From DQG towards DQG+T1+T2, one inequality at a time: dimethyl disulfide (CH₃SSCH₃) with its C1–S1–S2–C2 dihedral at 0°, (6e, 6o)

The model geometry is C2, with these bond lengths in Å: C1–S1, C2–S2 1.83; S1–S2 2.03; C1–H1, C2–H4 1.08; C1–H2, C2–H6 1.09; C1–H3, C2–H5 1.08. Angles: S2–S1–C1 102°, H1–C1–S1 109°, H2–C1–S1 110°, H3–C1–S1 106°. Dihedrals: C2–S2–S1–C1 90°, S2–S1–C1–H1 56°, H2–C1–S1–S2 −65°, H3–C1–S1–S2 175°. From there the two halves turn rigidly about S1–S2, until the dihedral C1–S1–S2–C2 is 0°. H is the Coulomb Hamiltonian of 6 electrons in the 6 natural orbitals of a ¹A CASSCF/6-31G solution, with 22 inner orbitals (11 a, 11 b) kept full. This finite model is defined by its integrals in double precision, and its lower bounds say nothing about the continuum.

Orbitals (C2 labels; main atomic weights):
1 (a): σ(C1–H3, C2–H5); C 2p 46%, H3/H5 1s 38%
2 (b): σ(C1–H3, C2–H5); C 2p 48%, H3/H5 1s 42%
3 (a): σ(S1–S2); S 3p 92%
4 (b): σ*(S1–S2); S 3p 85%, S 3s 10%
5 (a): σ*(C1–H3, C2–H5); H3/H5 1s 56%, C 2p 28%
6 (b): σ*(C1–H3, C2–H5); H3/H5 1s 53%, C 2p 32%

The determinant Φ with occupations |222000⟩ lies at −874.1042 hartree. E is H's lowest singlet eigenvalue, in millihartree (mEh) from there, and −E will be called the correlation energy. Starting from the DQG lower bound, how much does each short violated inequality of type T1 or T2 buy?

Energy bounds are rounded outwards (lower ones down, upper ones up). The gaps and percentages that follow come from the printed numbers.

⟨H⟩ is linear in the one- and two-electron density matrices (the moments), so its minimum under conditions that every state obeys is a lower bound, here certified in interval arithmetic. The minimizing moments are called the optimum. With annihilators a, occupations n = a†a and their total N, ⟨B†B⟩ ≥ 0 for any linear combination B of monomials aa (D), a†a† (Q) or a†a (G). For aaa (T1) or a†aa (T2), the three-electron terms cancel in ⟨B†B + BB†⟩ ≥ 0. The moments are spin-invariant, and obey the sum rules ⟨X(N − 6)⟩ = ⟨XS_z⟩ = 0 for X = 1 or a†a.

Full CI (92 ¹A functions) gives a state Ψ with the leading weights |222000⟩ 0.965, |220200⟩ 0.017, |112011⟩ 0.0075, |202020⟩ 0.0021, |202002⟩ 0.0020, |022020⟩ 0.0019 and occupations 1.984, 1.983, 1.963, 0.037, 0.017, 0.016. Ψ proves E ≤ −47.7781 and is numerically exact, so a lower bound's gap to that is its own slack. DQG gives E ≥ −47.9277, a gap of 0.31% of the correlation energy, and DQG+T1+T2 gives E ≥ −47.7785 (0.00084%, in 0.4 s). Each step below finds a few monomials that expose a violation in the last optimum, imposes the condition on all their combinations (a small block of its matrix), and minimizes again. Progress is given as a share of the way from DQG to DQG+T1+T2. Moments are uncertified, and those of the DQG optimum include the occupations 1.984, 1.983, 1.963, 0.037, 0.017, 0.016.

Step 1. The optimum violates T1 on orbitals 2 [σ(C1–H3, C2–H5)], 4 [σ*(S1–S2)] and 5, 6 [σ*(C1–H3, C2–H5)]. Take B₁ = a₅↑a₄↑a₂↓ and B₂ = a₆↑a₅↑a₂↓ (braces are anticommutators).
rounded mean of | Ψ | DQG
{B₁†, B₁} = n₂↓n₄↑n₅↑ + (1−n₂↓)(1−n₄↑)(1−n₅↑) = 1 − n₂↓ − n₄↑ − n₅↑ + n₂↓n₄↑ + n₂↓n₅↑ + n₄↑n₅↑ | 0.00408 | 0.00304
{B₂†, B₂} = n₂↓n₅↑n₆↑ + (1−n₂↓)(1−n₅↑)(1−n₆↑) | 0.00012 | 0.00014
{B₁†, B₂} = −[n₂↓n₅↑ − (1−n₂↓)(1−n₅↑)]a†₄↑a₆↑ = (1 − n₂↓ − n₅↑)a†₄↑a₆↑ | 0.00066 | 0.00094
In the last column the cross term's size exceeds the Cauchy–Schwarz limit √(0.00304×0.00014) = 0.00065. For B = B₁ − 3B₂, ⟨B†B + BB†⟩ = 0.00304 + 9×0.00014 − 6×0.00094 = −0.00134, against 0.00120 in Ψ. Then E ≥ −47.9269, up by 0.0008, and 0.5% of the way.

Step 2. The optimum violates T1 on orbitals 1, 2 [σ(C1–H3, C2–H5)], 3 [σ(S1–S2)] and 5, 6 [σ*(C1–H3, C2–H5)]. Take B₁ = a₆↓a₃↑a₂↑ and B₂ = a₅↓a₃↑a₁↑.
rounded mean of | Ψ | after step 1
{B₁†, B₁} = n₂↑n₃↑n₆↓ + (1−n₂↑)(1−n₃↑)(1−n₆↓) = 1 − n₂↑ − n₃↑ − n₆↓ + n₂↑n₃↑ + n₂↑n₆↓ + n₃↑n₆↓ | 0.00375 | 0.00390
{B₂†, B₂} = n₁↑n₃↑n₅↓ + (1−n₁↑)(1−n₃↑)(1−n₅↓) | 0.00430 | 0.00202
{B₁†, B₂} = [n₃↑ + (1−n₃↑)]a†₂↑a†₆↓a₅↓a₁↑ = a†₂↑a†₆↓a₅↓a₁↑ | 0.00400 | 0.00300
In the last column the cross term's size exceeds the Cauchy–Schwarz limit √(0.00390×0.00202) = 0.00281. For B = 2B₁ − 3B₂, ⟨B†B + BB†⟩ = 4×0.00390 + 9×0.00202 − 12×0.00300 = −0.00222, against 0.00570 in Ψ. Then E ≥ −47.9257, up by 0.0012, and 1.3% of the way.

Step 3. The optimum violates T2 on orbitals 4 [σ*(S1–S2)] and 6 [σ*(C1–H3, C2–H5)]. Take B₁ = a†₆↓a₆↑a₄↑ and B₂ = a†₄↓a₆↑a₄↑.
rounded mean of | Ψ | after step 2
{B₁†, B₁} = n₄↑n₆↑(1−n₆↓) + (1−n₄↑)(1−n₆↑)n₆↓ = n₆↓ + n₄↑n₆↑ − n₄↑n₆↓ − n₆↑n₆↓ | 0.00407 | 0.00295
{B₂†, B₂} = n₄↑(1−n₄↓)n₆↑ + (1−n₄↑)n₄↓(1−n₆↑) | 0.00012 | 0.00010
{B₁†, B₂} = −[n₄↑n₆↑ − (1−n₄↑)(1−n₆↑)]a†₄↓a₆↓ = (1 − n₄↑ − n₆↑)a†₄↓a₆↓ | 0.00065 | 0.00074
In the last column the cross term's size exceeds the Cauchy–Schwarz limit √(0.00295×0.00010) = 0.00054. For B = B₁ − 3B₂, ⟨B†B + BB†⟩ = 0.00295 + 9×0.00010 − 6×0.00074 = −0.00059, against 0.00125 in Ψ. Then E ≥ −47.9255, up by 0.0002, and 1.5% of the way.

Step 4. The optimum violates T2 on orbitals 4 [σ*(S1–S2)] and 5, 6 [σ*(C1–H3, C2–H5)]. Take B₁ = a†₆↓a₅↑a₄↑, B₂ = a†₅↓a₆↑a₄↑ and B₃ = a†₄↓a₅↑a₄↑.
rounded mean of | Ψ | after step 3
{B₁†, B₁} = n₄↑n₅↑(1−n₆↓) + (1−n₄↑)(1−n₅↑)n₆↓ = n₆↓ + n₄↑n₅↑ − n₄↑n₆↓ − n₅↑n₆↓ | 0.00391 | 0.00301
{B₂†, B₂} = n₄↑(1−n₅↓)n₆↑ + (1−n₄↑)n₅↓(1−n₆↑) | 0.00428 | 0.00300
{B₃†, B₃} = n₄↑(1−n₄↓)n₅↑ + (1−n₄↑)n₄↓(1−n₅↑) | 0.00019 | 0.00016
{B₁†, B₂} = −[n₄↑ + (1−n₄↑)]a†₅↑a†₅↓a₆↓a₆↑ = −a†₅↑a†₅↓a₆↓a₆↑ | −0.00407 | −0.00303
{B₁†, B₃} = −[n₄↑n₅↑ − (1−n₄↑)(1−n₅↑)]a†₄↓a₆↓ = (1 − n₄↑ − n₅↑)a†₄↓a₆↓ | 0.00057 | 0.00042
{B₂†, B₃} = [n₄↑ + (1−n₄↑)]a†₄↓a†₆↑a₅↓a₅↑ = a†₄↓a†₆↑a₅↓a₅↑ | −0.00060 | −0.00022
For B = B₁ + B₂ − B₃, the last column gives ⟨B†B + BB†⟩ = 0.00301 + 0.00300 + 0.00016 − 2×0.00303 − 2×0.00042 + 2×0.00022 = −0.00029, against 0.00030 in Ψ. Then E ≥ −47.9252, up by 0.0003, and 1.7% of the way.

Step 5. The optimum violates T1 on orbitals 1, 2 [σ(C1–H3, C2–H5)], 3 [σ(S1–S2)], 4 [σ*(S1–S2)] and 5 [σ*(C1–H3, C2–H5)]. Take B₁ = a₄↓a₃↑a₁↑ and B₂ = a₅↓a₂↑a₁↑.
rounded mean of | Ψ | after step 4
{B₁†, B₁} = n₁↑n₃↑n₄↓ + (1−n₁↑)(1−n₃↑)(1−n₄↓) = 1 − n₁↑ − n₃↑ − n₄↓ + n₁↑n₃↑ + n₁↑n₄↓ + n₃↑n₄↓ | 0.00013 | 0.00013
{B₂†, B₂} = n₁↑n₂↑n₅↓ + (1−n₁↑)(1−n₂↑)(1−n₅↓) | 0.00027 | 0.00008
{B₁†, B₂} = [n₁↑ + (1−n₁↑)]a†₃↑a†₄↓a₅↓a₂↑ = a†₃↑a†₄↓a₅↓a₂↑ | −0.00017 | −0.00015
In the last column the cross term's size exceeds the Cauchy–Schwarz limit √(0.00013×0.00008) = 0.00010. For B = B₁ + B₂, ⟨B†B + BB†⟩ = 0.00013 + 0.00008 − 2×0.00015 = −0.00009, against 0.00006 in Ψ. Then E ≥ −47.9251, up by 0.0001, and 1.7% of the way.

Step 6. The optimum violates T2 on orbitals 2 [σ(C1–H3, C2–H5)], 3 [σ(S1–S2)], 4 [σ*(S1–S2)] and 5, 6 [σ*(C1–H3, C2–H5)]. Take B₁ = a†₄↓a₆↑a₃↑, B₂ = a†₅↓a₄↑a₂↑ and B₃ = a†₄↓a₄↑a₃↑, with {B₁†, B₂} = 0.
rounded mean of | Ψ | after step 5
{B₁†, B₁} = n₃↑(1−n₄↓)n₆↑ + (1−n₃↑)n₄↓(1−n₆↑) = n₄↓ − n₃↑n₄↓ + n₃↑n₆↑ − n₄↓n₆↑ | 0.02529 | 0.02461
{B₂†, B₂} = n₂↑n₄↑(1−n₅↓) + (1−n₂↑)(1−n₄↑)n₅↓ | 0.02214 | 0.02200
{B₃†, B₃} = n₃↑n₄↑(1−n₄↓) + (1−n₃↑)(1−n₄↑)n₄↓ | 0.00031 | 0.00032
{B₁†, B₃} = [n₃↑(1−n₄↓) − (1−n₃↑)n₄↓]a†₆↑a₄↑ = (n₃↑ − n₄↓)a†₆↑a₄↑ | 0.00246 | 0.00244
{B₂†, B₃} = −[n₄↑ + (1−n₄↑)]a†₂↑a†₄↓a₅↓a₃↑ = −a†₂↑a†₄↓a₅↓a₃↑ | 0.00056 | 0.00178
For B = B₁ + B₂ − 9B₃, the last column gives ⟨B†B + BB†⟩ = 0.02461 + 0.02200 + 81×0.00032 − 18×0.00244 − 18×0.00178 = −0.00343, against 0.01818 in Ψ. Then E ≥ −47.9238, up by 0.0013, and 2.6% of the way.

Step 7. The optimum violates T1 on orbitals 1, 2 [σ(C1–H3, C2–H5)], 3 [σ(S1–S2)], 4 [σ*(S1–S2)] and 5, 6 [σ*(C1–H3, C2–H5)]. Take B₁ = a₄↑a₂↑a₁↑, B₂ = a₄↑a₃↑a₂↑ and B₃ = a₆↑a₅↑a₂↑.
rounded mean of | Ψ | after step 6
{B₁†, B₁} = n₁↑n₂↑n₄↑ + (1−n₁↑)(1−n₂↑)(1−n₄↑) = 1 − n₁↑ − n₂↑ − n₄↑ + n₁↑n₂↑ + n₁↑n₄↑ + n₂↑n₄↑ | 0.01764 | 0.02019
{B₂†, B₂} = n₂↑n₃↑n₄↑ + (1−n₂↑)(1−n₃↑)(1−n₄↑) | 0.00031 | 0.00076
{B₃†, B₃} = n₂↑n₅↑n₆↑ + (1−n₂↑)(1−n₅↑)(1−n₆↑) | 0.00012 | 0.00001
{B₁†, B₂} = −[n₂↑n₄↑ − (1−n₂↑)(1−n₄↑)]a†₁↑a₃↑ = (1 − n₂↑ − n₄↑)a†₁↑a₃↑ | 0.00195 | 0.00373
{B₁†, B₃} = −[n₂↑ + (1−n₂↑)]a†₁↑a†₄↑a₆↑a₅↑ = −a†₁↑a†₄↑a₆↑a₅↑ | 0.00000 | 0.00005
{B₂†, B₃} = [n₂↑ + (1−n₂↑)]a†₃↑a†₄↑a₆↑a₅↑ = a†₃↑a†₄↑a₆↑a₅↑ | 0.00000 | −0.00017
For B = B₁ − 4B₂ − 5B₃, the last column gives ⟨B†B + BB†⟩ = 0.02019 + 16×0.00076 + 25×0.00001 − 8×0.00373 − 10×0.00005 − 40×0.00017 = −0.00454, against 0.01000 in Ψ. Then E ≥ −47.9238, with no visible gain.

Step 8. The optimum violates T2 on orbitals 1, 2 [σ(C1–H3, C2–H5)], 3 [σ(S1–S2)] and 5, 6 [σ*(C1–H3, C2–H5)]. Take B₁ = a†₅↓a₂↑a₁↑, B₂ = a†₅↓a₃↑a₂↑ and B₃ = a†₂↓a₆↑a₂↑.
rounded mean of | Ψ | after step 7
{B₁†, B₁} = n₁↑n₂↑(1−n₅↓) + (1−n₁↑)(1−n₂↑)n₅↓ = n₅↓ + n₁↑n₂↑ − n₁↑n₅↓ − n₂↑n₅↓ | 0.98332 | 0.99081
{B₂†, B₂} = n₂↑n₃↑(1−n₅↓) + (1−n₂↑)(1−n₃↑)n₅↓ | 0.96938 | 0.97352
{B₃†, B₃} = n₂↑(1−n₂↓)n₆↑ + (1−n₂↑)n₂↓(1−n₆↑) | 0.00402 | 0.00180
{B₁†, B₂} = −[n₂↑(1−n₅↓) − (1−n₂↑)n₅↓]a†₁↑a₃↑ = −(n₂↑ − n₅↓)a†₁↑a₃↑ | 0.00100 | 0.00375
{B₁†, B₃} = −[n₂↑ + (1−n₂↑)]a†₁↑a†₂↓a₆↑a₅↓ = −a†₁↑a†₂↓a₆↑a₅↓ | 0.04278 | 0.04200
{B₂†, B₃} = −[n₂↑ + (1−n₂↑)]a†₂↓a†₃↑a₆↑a₅↓ = −a†₂↓a†₃↑a₆↑a₅↓ | 0.01108 | 0.01166
For B = 3B₁ + B₂ − 63B₃, the last column gives ⟨B†B + BB†⟩ = 9×0.99081 + 0.97352 + 3969×0.00180 + 6×0.00375 − 378×0.04200 − 126×0.01166 = −0.28765, against 8.21372 in Ψ. Then E ≥ −47.9238, with no visible gain.

Some later steps, taken in the same way:
step | type | the block's lowest eigenvalue | E ≥ | of the way | gap over −E
10 | T1 | −0.000070 | −47.9224 | 3.6% | 0.30%
15 | T2 | −0.000022 | −47.9205 | 4.8% | 0.30%
20 | T2 | −0.000028 | −47.9110 | 11% | 0.28%
30 | T2 | −0.000013 | −47.9082 | 13% | 0.27%
40 | T1 | −0.000011 | −47.8967 | 21% | 0.25%

At step 10, withdrawing the block of step 1, 2, 3, 4, 5, 6, 7 or 8 would cost 0.0002, 0.0005, 0.0001, 0.0007, under 0.0001, 0.0018, 0.0001 or under 0.0001 mEh. After step 40, the whole matrices still have an eigenvalue of −0.00023 in T1 and −0.0030 in T2.